Electrons at fillings 1/7, 1/3 and 4/9 of the n = 3 Landau level, between two metal gates

Spin-polarized electrons on the infinite plane are confined to the n = 3 Landau level, with ν particles per flux quantum. Lengths are in magnetic lengths ℓ, and energies in e²/ℓ. Metal planes lie at distance 0.5 on both sides. The pair potential is v(r) = Σⱼ (−1)ʲ/√(r² + j²), summed over all integers j, with transform v̂(k) = 2π tanh(0.5k)/k. The level's form factor is F = 1 − (3/2)x + (3/8)x² − (1/48)x³, with x = k². We bound ε, the least interaction energy per particle less the uniform mean field, in this projected model.

Bounds are rounded outwards: lower ones and their terms down, and upper ones (the trial states' energies) up. Gaps and percentages come from the printed numbers.

The guiding centres Rⱼ have a structure factor s = ⟨|Σⱼ exp(ik·Rⱼ)|²⟩/N ≥ 0, averaged over angles and without the mean density's peak. Write x = k² and [f] = ∫s f exp(−x/2) dx. A particle has on average aₘ = 2ν − 2(−1)ᵐ + [Lₘ] ≥ 0 partners of relative angular momentum m, with Laguerre's Lₘ(x). The statistics make aₘ = 0 for even m. With U = (1 − (3/2)x + (3/8)x² − (1/48)x³)² v̂/(4π), ε = ε₀ + [U]/2, where ε₀ = −½∫U exp(−x/2) dx = −0.147417, rounded down. Since s ≥ 0, any W ≤ U has [W] ≤ [U]. A certificate is a W whose moment the constraints bound from below. Interval arithmetic proves each inequality for all x > 0.

Those are the pair constraints. For three-fermion operators O, ⟨O†O + OO†⟩ ≥ 0 gives matrix conditions on the same unknowns. T2 is for a pair with odd m and a hole with angular momentum j about it, up to some m + j. Its diagonal is aₘ/4 + [ψ] ≥ 1, where ψ = 2(i!/(i + l)!) xˡ Lᵢ⁽ˡ⁾(x)² exp(−x/2), i = min(m, j) and l = |m − j|. T1 is for three particles, up to some total angular momentum, and starts with 3a₁ + a₃ ≥ 16 − 16/(3ν).

ν = 1/7.
W = 0.0567L₀ + 0.028L₂ + 0.0049L₃ + 0.0282L₄ + 0.012L₅ + 0.0436L₆ + 0.0079L₇ = 0.1813 − 0.5604x + 1.1518x²/2 − 1.3862x³/6 + 1.0187x⁴/24 − 0.4395x⁵/120 + 0.0989x⁶/720 − 0.0079x⁷/5040 ≤ U

x | 0.5 | 0.9 | 2 | 3.9 | 7 | 9.6 | 15
U | 0.02794 | 0.00088 | 0.09567 | 0.02795 | 0.4902 | 1.097 | 6.850
W | 0.01874 | 0.00075 | 0.08636 | 0.02747 | 0.4595 | 1.097 | 6.038

So [W] = 0.2634 − 0.3626ν + 0.0049a₃ + 0.012a₅ + 0.0079a₇, and ε ≥ −0.147417 + 0.105800 = −0.041617.

ν = 1/3.
W = 0.0439L₀ + 0.0271L₂ + 0.022L₄ + 0.0055L₅ + 0.0393L₆ + 0.0053L₇ = 0.1431 − 0.4426x + 0.9149x²/2 − 1.1145x³/6 + 0.8245x⁴/24 − 0.3526x⁵/120 + 0.0764x⁶/720 − 0.0053x⁷/5040 ≤ U

x | 0.5 | 0.9 | 2 | 5.2 | 7 | 11.1 | 15
U | 0.02794 | 0.00088 | 0.09567 | 0.03012 | 0.4902 | 0.5937 | 6.850
W | 0.01500 | 0.00074 | 0.06400 | 0.02965 | 0.4653 | 0.5885 | 6.405

So [W] = 0.243 − 0.2862ν + 0.0055a₅ + 0.0053a₇, and ε ≥ −0.14742 + 0.07380 = −0.07362.

ν = 4/9. Use T2 for m = 5 and j = 1, with ψ = (1/60)x⁴(5 − x)² exp(−x/2). The optimum with pair constraints alone violates it, with a₅/4 + [ψ] = 0.562.
W = 0.0371L₀ + 0.0237L₂ + 0.0192L₄ + 0.001975L₅ + 0.0371L₆ + 0.0044L₇ + 0.0079ψ = 0.123475 − 0.387475x + 0.80755x²/2 − 0.99255x³/6 + 0.739575x⁴/24 − 0.316975x⁵/120 + 0.0679x⁶/720 − 0.0044x⁷/5040 + 0.0079ψ ≤ U

x | 0.5 | 0.9 | 2 | 5.1 | 7 | 11.4 | 15
U | 0.02794 | 0.00088 | 0.09567 | 0.02077 | 0.4902 | 0.4330 | 6.850
W | 0.01198 | 0.00084 | 0.06165 | 0.02059 | 0.4628 | 0.4275 | 6.440

So [W] = 0.22935 − 0.24695ν + 0.0044a₇ + 0.0079(a₅/4 + [ψ] − 1), and ε ≥ −0.14742 + 0.05979 = −0.08763.

Upper bounds come from Hartree–Fock states. Uniform occupation gives νε₀, and each density wave adds its direct energy less its exchange. Laughlin's 1/p state has aₘ = 0 for m < p, so its energy is at most the largest that the constraints then allow. Two crystals that converged poorly are left out.

State | ν = 1/7 | ν = 1/3 | ν = 4/9
uniform occupation | −0.02105 | −0.0491 | −0.0655
stripes | −0.02962 (period 6.5) | −0.0607 (period 7.1) | −0.0766 (period 7.4)
triangular Wigner crystal | −0.03181 | – | −0.0674
triangular crystal of 2-particle bubbles | −0.03105 | −0.0561 | –
triangular crystal of 3-particle bubbles | −0.02587 | −0.0624 | −0.0733
Laughlin fluid | −0.00709 (1/7) | −0.0390 (1/3) | –
triangular crystal of 4-particle bubbles | – | −0.0618 | −0.0756
triangular crystal of 5-particle bubbles | – | −0.0583 | −0.0751
domains of Laughlin's 1/3 and 2/3 | – | – | −0.0522

Optimized lower bounds follow, first from the pair constraints up to a given m, and last with one group of them left out.

Constraints | ν = 1/7 | ν = 1/3 | ν = 4/9 | Time
s ≥ 0 alone | −0.14742 | −0.1475 | −0.1475 | –
m ≤ 1 | −0.14742 | −0.1475 | −0.1475 | 0.03 s
m ≤ 3 | −0.14742 | −0.1475 | −0.1475 | 0.04 s
m ≤ 5 | −0.14742 | −0.1475 | −0.1475 | 0.04 s
m ≤ 7 | −0.04129 | −0.0734 | −0.0891 | 0.06 s
m ≤ 11 | −0.03557 | −0.0724 | −0.0890 | 0.1 s
m ≤ 15 | −0.03556 | −0.0723 | −0.0889 | 0.1 s
m ≤ 19 | −0.03552 | −0.0723 | −0.0889 | 0.1 s
pairs and T1 to 15 | −0.03552 | −0.0723 | −0.0832 | 0.2 s
pairs and T2 to 4 | −0.03552 | −0.0718 | −0.0889 | 0.1 s
pairs and T2 to 10 | −0.03552 | −0.0696 | −0.0831 | 0.3 s
pairs and T1 to 15 and T2 to 16 | −0.03547 | −0.0691 | −0.0821 | 1.2 s
m ≤ 19 without the statistics' zeros | −0.03555 | −0.0725 | −0.0890 | –
m ≤ 19 without aₘ ≥ 0 | −0.05933 | −0.0789 | −0.0904 | –

With gaps relative to the best trial state's gain over uniform occupation:
At ν = 1/7, −0.03547 ≤ ε ≤ −0.03181 (34%); T1 and T2 close 1.3% of the gap that pairs leave.
At ν = 1/3, −0.0691 ≤ ε ≤ −0.0624 (50%); T1 and T2 close 32% of the gap that pairs leave.
At ν = 4/9, −0.0821 ≤ ε ≤ −0.0766 (50%); T1 and T2 close 55% of the gap that pairs leave.

The first amplitudes at the relaxations' optima are uncertified, and 0 means under 0.0005.

m | 1 | 3 | 5 | 7
pseudopotential Vₘ | 0.00919 | 0.0118 | 0.0172 | 0.0116
ν = 1/7: aₘ with pair constraints | 0 | 0 | 0 | 0
with T1 and T2 | 0 | 0 | 0 | 0
in the best trial state | 0.001 | 0.02 | 0.10 | 0.38
ν = 1/3: aₘ with pair constraints | 1.83 | 0 | 0 | 0
with T1 and T2 | 1.40 | 0.88 | 0.02 | 0
in the best trial state | 1.51 | 0.60 | 0.45 | 0.94
ν = 4/9: aₘ with pair constraints | 1.89 | 1.64 | 0 | 0
with T1 and T2 | 1.78 | 1.38 | 0.87 | 0.44
in the best trial state | 2.06 | 1.22 | 1.06 | 1.28